Handy–Bessis bounds for a superconducting island with Josephson energy −8 cos φ + 10 sin 2φ + 3 cos 3φ − 5 sin 3φ

A superconducting island has H = 4n² + V in units of its charging energy e²/2C, with V = −8 cos φ + 10 sin 2φ + 3 cos 3φ − 5 sin 3φ. The phase φ has period 2π, and n = −i d/dφ counts Cooper pairs, with no cut-off. V has a local minimum of −15.7 at φ ≈ −1.02; a local minimum of −6.91 at φ ≈ 2.55; a local maximum of 5.10 at φ ≈ 1.50; a local maximum of 21.8 at φ ≈ −2.46. Bound the lowest level, E₀.

Bounds, including derived ones, are rounded outwards (lower ones down, upper ones up). Widths come from the printed numbers.

The lowest state has no node, so cₜ = ∫ψ cos tφ dφ and sₜ = ∫ψ sin tφ dφ are the moments of a positive measure. For a test function h, (H − E)h = R with
  R = −4h″ + (−8 cos φ + 10 sin 2φ + 3 cos 3φ − 5 sin 3φ − E)h.
At E = E₀, ∫Rψ dφ = 0. Taking h = cos tφ and sin tφ gives
  1.5cₜ₊₃ − 4cₜ₊₁ + [4t² − E]cₜ − 4cₜ₋₁ + 1.5cₜ₋₃ − 2.5sₜ₊₃ + 5sₜ₊₂ − 5sₜ₋₂ + 2.5sₜ₋₃ = 0
  2.5cₜ₊₃ − 5cₜ₊₂ + 5cₜ₋₂ − 2.5cₜ₋₃ + 1.5sₜ₊₃ − 4sₜ₊₁ + [4t² − E]sₜ − 4sₜ₋₁ + 1.5sₜ₋₃ = 0
With c₀ = 1, in terms of E, c₁, s₁, c₂, s₂ and c₃,
  s₃ = −0.2E − 1.6c₁ + 2s₂ + 0.6c₃
  s₄ = (−20 − 5E − 35c₁ − 5Ec₁ + 13s₁ + 3Es₁ − 5c₂ + 54s₂ + 30c₃)/17
  c₄ = (12 + 3E − 13c₁ + 3Ec₁ − 35s₁ + 5Es₁ + 20c₂ + 5s₂ + 16c₃)/17
  s₅ = (−2875 − 604E − 7407c₁ − 400Ec₁ − 660s₁ + 750Es₁ + 7675c₂ − 425Ec₂ + 5085s₂ + 255Es₂ + 3862c₃)/1445
  c₅ = (175 + 82E − 4c₁ + 150Ec₁ − 475s₁ + 80Es₁ − 241c₂ + 51Ec₂ − 1365s₂ + 85Es₂ + 358c₃)/289

Their Toeplitz matrix must be positive. Where that fails, some h has R > 0, which the integral above forbids at E₀. At E = −9,
  h = 8.7 − 4 cos φ + sin φ + 2 cos 2φ − 4 sin 2φ − cos 3φ + sin 3φ
  h″ = 4 cos φ − sin φ − 8 cos 2φ + 16 sin 2φ + 9 cos 3φ − 9 sin 3φ
  R = 70.3 − 106.6 cos φ + 15 sin φ + 61.5 cos 2φ − 12.5 sin 2φ − 31.9 cos 3φ − 2.5 sin 3φ + 20.5 cos 4φ + 17.5 sin 4φ − 12 cos 5φ − 16 sin 5φ + cos 6φ + 4 sin 6φ
R is positive, with minimum 0.32 at φ ≈ −0.922. As h > 0 too, the local energy E + R/h exceeds E, and E₀ > −9 (Barta).
At E = −3.4,
  h = −1.5 − 7 cos φ + 5.8 sin φ + 2 sin 2φ + cos 3φ + 0.5 sin 3φ
  h″ = 7 cos φ − 5.8 sin φ − 8 sin 2φ − 9 cos 3φ − 4.5 sin 3φ
  R = 33.15 − 13.3 cos φ − 8.08 sin φ − cos 2φ + 7.4 sin 2φ + 5.9 cos 3φ − 15.8 sin 3φ − 10 cos 4φ + 24.2 sin 4φ + 2.5 cos 5φ + 8 sin 5φ + 2.75 cos 6φ − 1.75 sin 6φ
R is positive, with minimum 0.72 at φ ≈ −0.332. Here h changes sign at φ ≈ −2.13 and 0.909. Kept only where h < 0, so that hR < 0, the test function is a trial state of energy below E, so E₀ < −3.4.
The table has the best bounds found as more moments are used, each with an exactly checked h. Diagonalization guides the search for E. The interval's width is relative to the first excitation energy, E₁ − E₀ ≈ 8.49.

moments up to | matrix size | E₀ | width | seconds
harmonic 4 | 5 | [−14.0, 5.7] | 2.3 | 0.05
harmonic 6 | 7 | [−8.7, −3.7] | 0.59 | 0.05
harmonic 8 | 9 | [−7.19, −6.62] | 0.067 | 0.08
harmonic 10 | 11 | [−6.948, −6.899] | 0.0058 | 0.1
harmonic 12 | 13 | [−6.9249, −6.9222] | 3.2×10⁻⁴ | 0.1
harmonic 14 | 15 | [−6.92359, −6.92347] | 1.4×10⁻⁵ | 0.2
harmonic 16 | 17 | [−6.9235346, −6.9235311] | 4.1×10⁻⁷ | 0.2
harmonic 20 | 21 | [−6.92353286, −6.92353285] | 1.2×10⁻⁹ | 0.6

Perturbation theory about the free island multiplies its lowest state by 1 + h₁ + h₂ + …, with
  h₁ = (144 cos φ − 45 sin 2φ − 6 cos 3φ + 10 sin 3φ)/72
Its partial sums, of the terms as rounded, compare with the best bounds on E₀ as follows.

order | energy term | sum | (sum − nearer bound)/(E₁ − E₀)
0 and 1 | 0 | 0 | 0.82
2 | −835/72 ≈ −11.597 | −11.597 | −0.55
3 | 175/36 ≈ 4.861 | −6.736 | 0.022
4 | ≈ −3.435 | −10.171 | −0.38
5 | ≈ −4.496 | −14.667 | −0.91
6 | ≈ 68.006 | 53.339 | 7.1

Let E* be the lowest level for V = −8 cos φ + 5 sin 2φ + 3 cos 3φ − 5 sin 3φ. With test functions h,
  R = −4h″ + (−8 cos φ + 5 sin 2φ + 3 cos 3φ − 5 sin 3φ − E)h
  1.5cₜ₊₃ − 4cₜ₊₁ + [4t² − E]cₜ − 4cₜ₋₁ + 1.5cₜ₋₃ − 2.5sₜ₊₃ + 2.5sₜ₊₂ − 2.5sₜ₋₂ + 2.5sₜ₋₃ = 0
  2.5cₜ₊₃ − 2.5cₜ₊₂ + 2.5cₜ₋₂ − 2.5cₜ₋₃ + 1.5sₜ₊₃ − 4sₜ₊₁ + [4t² − E]sₜ − 4sₜ₋₁ + 1.5sₜ₋₃ = 0
  s₃ = −0.2E − 1.6c₁ + s₂ + 0.6c₃
  s₄ = (−40 − 5E − 15c₁ − 10Ec₁ + s₁ + 6Es₁ − 10c₂ + 33s₂ + 30c₃)/34
  c₄ = (24 + 3E − 25c₁ + 6Ec₁ − 55s₁ + 10Es₁ + 40c₂ + 55s₂ + 16c₃)/34
At E = −7,
  h = 15 + 5 cos φ − 4 sin φ − 4 sin 2φ − cos 3φ + 2 sin 3φ
  h″ = −5 cos φ + 4 sin φ + 16 sin 2φ + 9 cos 3φ − 18 sin 3φ
  R = 68.5 − 60 cos φ − 7 sin φ + 1.5 cos 2φ − 15.5 sin 2φ + 12 cos 3φ + 39.5 sin 3φ + 11.5 cos 4φ − 26.5 sin 4φ − 15 cos 5φ − 8.5 sin 5φ + 3.5 cos 6φ + 5.5 sin 6φ
R is positive, with minimum 2.2 at φ ≈ −0.953. Also h > 0, so E* > −7.
At E = −1.8,
  h = −18 − 30 cos φ + 7 sin φ − 3 cos 2φ + 3 sin 2φ + cos 3φ − sin 3φ
  h″ = 30 cos φ − 7 sin φ + 12 cos 2φ − 12 sin 2φ − 9 cos 3φ + 9 sin 3φ
  R = 99.1 − 15 cos φ − 45.9 sin φ + 0.1 cos 2φ + 3.9 sin 2φ − 21.7 cos 3φ − 34.8 sin 3φ − 39 cos 4φ + 82 sin 4φ + 5.5 cos 5φ + 14.5 sin 5φ − cos 6φ − 4 sin 6φ
R is positive, with minimum 0.65 at φ ≈ 1.20. Here h changes sign at φ ≈ −2.24 and 1.89, so E* < −1.8.
Moments up to harmonic 20 put E* in [−4.79116826, −4.79116825], and E* − E₀ in [2.13236459, 2.13236461].